Delsarte–Yudin bounds for 53 pure states on ℂP⁴ with the long-range repulsion −√r

N = 53 pure states of a system with 5 levels act as classical particles. Unit vectors x and y have the distance r = √(1 − |⟨x,y⟩|²). The energy E sums −√r over all 1378 pairs, and E₀ is its minimum.

Bounds are rounded outwards (lower ones down, upper ones up). Gaps come from the printed bounds.

With t = |⟨x,y⟩|², a pair has f(t) = −(1 − t)^(1/4). The zonal polynomials of ℂP⁴ are P₁ = (5t − 1)/4, P₂ = (21t² − 12t + 1)/10, P₃ = (84t³ − 84t² + 21t − 1)/20, P₄ = (330t⁴ − 480t³ + 216t² − 32t + 1)/35, … By the addition theorem, each structure factor S_k = 1 + (2/53) Σ_pairs P_k(t) is a sum of squares. For h = Σ c_k P_k,
E = 1404.5 c₀ − 26.5 h(1) + Σ_pairs (f − h) + 26.5 Σ_(k≥1) c_k S_k,
so E₀ ≥ 1404.5 c₀ − 26.5 h(1) if h ≤ f and c₁, c₂, … ≥ 0.

Where should h touch f? The uniform moments are ⟨t^j⟩ = 1/5, 1/15, 1/35, … If S₁ to S_m vanished, a particle's 52 partners would have Σ t^j = 53⟨t^j⟩ − 1 = 48/5, 38/15, 18/35, … up to j = m. Rule m, the Gauss or Radau quadrature for these sums, puts w partners at each root t of a polynomial. As f's derivatives are nonnegative, its Hermite interpolant there is an h ≤ f. Each has c_k ≥ 0, and proves E₀ ≥ 26.5 Σ w f. The last column is the rule's own 1 + Σ w P_(m+1)(t), which no real configuration can make negative. All entries are calculated from the unrounded t and w.
m | polynomial | t (w) | f(t) | lower bound | S_(m+1)
1 | 65t − 12 | 0.185 (52) | −0.9503 | −1309.46 | −1.6
2 | t(72t − 19) | 0 (15.62), 0.264 (36.38) | −1.000, −0.9263 | −1306.918 | 0.65
At m = 3, 294t² − 18t − 11 has a root outside (0, 1). Rule 2 has S₄ = 1.8, S₅ = 0.40, S₆ = 1.2, S₇ = 0.98, S₈ = 1.0, and nothing negative up to k = 14, so by duality those degrees add nothing.

For an explicit h of degree 2, round the nodes to 0, 0.25, 0.25 (doubled where h is tangent). Calculated unrounded and shown to 6 decimals, f's divided differences are
order 0: −1, −0.930605, −0.930605
order 1: 0.277581, 0.310202
order 2: 0.130484
h = −1 + 0.277581t + 0.130484t(t − 0.25)
= −1 + 0.24496t + 0.130484t²
= −0.942309 + 0.255618 P₁ + 0.062135 P₂.
Here f − h = t(t − 0.25)² f⁽³⁾(ξ)/6 ≥ 0, h(1) = −0.624556 and E₀ ≥ −1306.93.

The best of 685 numerical descents has, numerically, 13 kinds of site, with t from 0 to 0.430. Its verified energy gives −1306.918 ≤ E₀ ≤ −1306.808. Random positions average −1296.941, so the correlation energy (the amount that the upper bound saves) is 9.867. Relative to the correlation energy, the gap is 27% at degree 1 and 1.1% at 2.

Of the remaining gap of 0.110, Σ (f − h) supplies 84.6% (all shares are uncertified, and from unrounded values). Here the trial's pairs are assigned to the relaxed optimum's nearest shell in t:
r | partners, relaxed | partners, trial | share of gap
0.858 | 36.4 | 35.17 | 53.1%
1.000 | 15.6 | 16.83 | 31.5%
The S_k supply 15.4%. Forbidding P_k at degree 2 adds the last column to the relative gap. A 0 means zero within the solvers' tolerance.
k | c_k | relaxed S_k | trial S_k | share of gap | loss
1 | 0.256 | 0 | 3.3×10⁻⁵ | 0.2% | 720%
2 | 0.0635 | 0 | 0.0099 | 15.2% | 26%

No slack term can exceed the gap, so a ground state has every r ≥ 0.31 (by interval bounds on the last f − h; the trial's least is 0.755) and S₁ ≤ 0.110/(26.5c₁) ≤ 0.017.